Two fermions and an impurity in a one-dimensional trap

Two identical fermions A of mass 1 and an atom B of mass 1 move on a continuous line, each in a harmonic trap with ħ = ω = 1. Pairs repel by gδ(x − x′), with g(AB) = 10. E is the lowest level of odd parity of the internal motion, without the centre of mass's ½.

Bounds are rounded outwards (lower ones down, upper ones up); a tiny safety margin can shift even round values. Gaps come from the printed numbers.

In mass-scaled coordinates this is a plane oscillator, where a pair of reduced mass μ makes a δ line of strength γ = g√μ: 10√(1/2) = 7.0711 for AB. Each ordering fills a wedge of angle φ, with cos²φ = (1/2) × (1/2)/1² = 1/4 (60.00°) for AAB and cos²φ = (1/2) × (1/2)/1² = 1/4 (60.00°) for ABA. Free levels are 2, 4, 4, 6, 6, 6, 8, 8, …, and hard cores on all three pairs give 1 + 180°/60.00° in AAB, so 2 ≤ E ≤ 4.

In the free state with (0, 1) quanta along and across AA, √π V = 2 × 7.0711 × 3/4 ≈ 10.607, so first order estimates 2 + 10.607/√π = 7.984, beyond even the hard-core value.

Weinstein weakens each line by letting it act on only n Hermite modes. With G their free resolvent, each negative eigenvalue of 1/γ + G(ε) is a level lifted above ε. Take ε = 3.42 and the mode x exp(−x²/2), which leaves 1.92 for the motion across. On one line G = Γ(−0.71)/2Γ(−0.21) = 0.3900. Between lines whose directions differ by θ, √π G = Σⱼ C(2j, j) 4⁻ʲ cos²ʲ⁻¹θ (cos²θ − 2j sin²θ)/(2j + 2 − ε):
AB and the other AB, θ = 180° − 60.00°: −√(1/4) × [−1/1.42 − (5/8)/0.58 − (33/128)/2.58 − (85/1024)/4.58 − 0.0246/6.58 + …], so the whole series gives G = 0.5373.
On the normalized difference of the AB modes, 1/γ + G = 0.1414 + 0.3900 − 0.5373 ≈ −0.0059. Of one free level under 3.42, none can stay, so E ≥ 3.42. At 3.47, 0.034 lifts zero of one, too few.

Rayleigh–Ritz with polynomials in each wedge's polar coordinates gives upper bounds. Gaps are relative to the shift from 2, about 1.63.
n | trial functions | lower | upper | gap | time
1 | hard cores | 3.42 | 4.00 | 36% | 20 ms
2 | 12 | 3.616 | 3.659 | 2.6% | 20 ms
4 | 40 | 3.62533 | 3.62617 | 0.052% | 30 ms
8 | 84 | 3.626069 | 3.626164 | 0.0058% | 30 ms
16 | 180 | 3.626150 | 3.626164 | 0.00086% | 50 ms
32 | 288 | 3.6261616 | 3.6261635 | 0.00012% | 0.12 s
So 3.6261616 ≤ E ≤ 3.6261635.

The same methods enclose the other low levels of this symmetry.
level | free | bounds (lower at n = 8) | all cores hard
second | 4 | [4.000000, 4.000001] | 1 + 180°/60.00° ≈ 4.000 in ABA
third | 4 | [5.56039, 5.56083] | 3 + 180°/60.00° ≈ 6.000 in AAB
fourth | 6 | [6.000000, 6.000001] | 3 + 180°/60.00° ≈ 6.000 in ABA
fifth | 6 | [6.831883, 6.831884] | 1 + 360°/60.00° ≈ 7.000 in AAB
sixth | 6 | [7.5051, 7.5064] | 5 + 180°/60.00° ≈ 8.000 in AAB

Scaling all couplings:
g(AB) | lower at n = 16 | upper
1 | 2.4935153 | 2.4935164
5 | 3.331934 | 3.331946
20 | 3.804421 | 3.804434
100 | 3.9598066 | 3.9598163